Smearing bounds for an electron gas in three bands

Point charges Z fill space on a rigid background of charge density −3/(4πr_s³), with Coulomb forces, in Hartree units. We bound the ground-state energy per particle, ε, at r_s = 0.2, 1.5, 4 and 60.

Species | Fixed share | Z | Principal masses | Statistics
A | 0.6 | 1 | 1, 1, 2 | Fermi, two flavours
B | 0.2 | 1 | 5, 5, 100 | Fermi, six flavours
C | 0.2 | 1 | 8, 8, 40 | Fermi, twelve flavours

Bounds are rounded outwards (lower ones down, upper ones up) unless marked ≈, and each species' trial energy is rounded up. Gaps come from the printed numbers.

Following Lieb and Narnhofer, smear each charge over a radius R, with a share Q(y) of it within yR. By Newton's theorem that lowers the repulsion, and with the self-energies Z²α/R added the electrostatic energy is positive. Here α = (1 + ∫₀¹Q²/y² dy)/2. The background costs ZβR²/(2r_s³) more, with β = ∫₀¹y² dQ. The best R = r_s∛(Zα/β) bounds the potential energy by −cZ^(5/3)/r_s, where c = (3/2)∛(α²β).

(a) The density ∝ (1 + 4y)(1 − y²)/y² has Q = (3/5)y + (6/5)y² − (1/5)y³ − (3/5)y⁴, so Q²/y² = 9/25 + (36/25)y + (6/5)y² − (6/5)y³ − (7/5)y⁴ + (6/25)y⁵ + (9/25)y⁶. Then 2α = 1 + 9/25 + 18/25 + 2/5 − 3/10 − 7/25 + 1/25 + 9/175 = 697/350, and β = 1/5 + 3/5 − 3/25 − 2/5 = 7/25. So ∛(α/β) = 1.526 and c ≤ 0.9786.

(b) The density ∝ (1 + y³)(1 − y³)/y² has Q = (7/6)y − (1/6)y⁷, so Q²/y² = 49/36 − (7/18)y⁶ + (1/36)y¹². Then 2α = 1 + 49/36 − 1/18 + 1/468 = 30/13, and β = 7/18 − 7/54 = 7/27. So ∛(α/β) = 1.645 and c ≤ 1.0523.

(c) The density ∝ y³(1 + 2y²)(1 − y) has Q = (42/13)y⁶ − (36/13)y⁷ + (63/13)y⁸ − (56/13)y⁹, so Q²/y² = (1764/169)y¹⁰ − (3024/169)y¹¹ + (6588/169)y¹² − (9240/169)y¹³ + (8001/169)y¹⁴ − (7056/169)y¹⁵ + (3136/169)y¹⁶. Then 2α = 1 + 1764/1859 − 252/169 + 6588/2197 − 660/169 + 2667/845 − 441/169 + 3136/2873 = 2443197/2054195, and β = 63/26 − 28/13 + 252/65 − 504/143 = 889/1430. So ∛(α/β) = 0.9853 and c ≤ 0.9054.

The uniform ball has α = β = 3/5 and c = 9/10, the best of these. Ideal Fermi seas, with the masses' geometric mean, bound the kinetic energy by (0.6 × 0.623879 + 0.2 × 0.0133855 + 0.2 × 0.00836595)/r_s² ≈ 0.378678/r_s². From above, fermions take the best of a Fermi sea, a polarized one and a polarized determinant of Gaussians on a bcc lattice. The species are either mixed but independent, or apart in neutral domains, and the table has each one's energy per particle.

r_s | 0.2 | 1.5 | 4 | 60
ε ≥, (a) | 4.573 | −0.4841 | −0.2210 | −0.01621
ε ≥, (b) | 4.205 | −0.5333 | −0.2395 | −0.01744
ε ≥, (c) | 4.939 | −0.4353 | −0.2027 | −0.01499
ε ≥, uniform balls | 4.966 | −0.4317 | −0.2014 | −0.01490
A mixed | 13.686 (sea) | 0.0224 (sea) | −0.0585 (polarized) | −0.01031 (crystal)
B mixed | −0.443 (sea) | −0.2144 (crystal) | −0.0999 (crystal) | −0.00819 (crystal)
C mixed | −0.501 (polarized) | −0.2387 (crystal) | −0.1055 (crystal) | −0.00829 (crystal)
ε ≤, mixed | 8.023 | −0.0771 | −0.0761 | −0.00948
A apart | 19.659 (sea) | 0.0876 (sea) | −0.0585 (sea) | −0.01198 (crystal)
B apart | −0.352 (sea) | −0.2979 (crystal) | −0.1547 (crystal) | −0.01373 (crystal)
C apart | −0.581 (sea) | −0.3514 (crystal) | −0.1672 (crystal) | −0.01395 (crystal)
ε ≤, apart | 11.609 | −0.0773 | −0.0994 | −0.01272
best gap/(0.9/r_s) | 68% | 59% | 45% | 15%

With each species in its own neutral domain, the kinetic bound becomes 0.538920/r_s², so ε ≥ 8.973 at r_s = 0.2. That exceeds the upper bound, so there they don't separate in that way.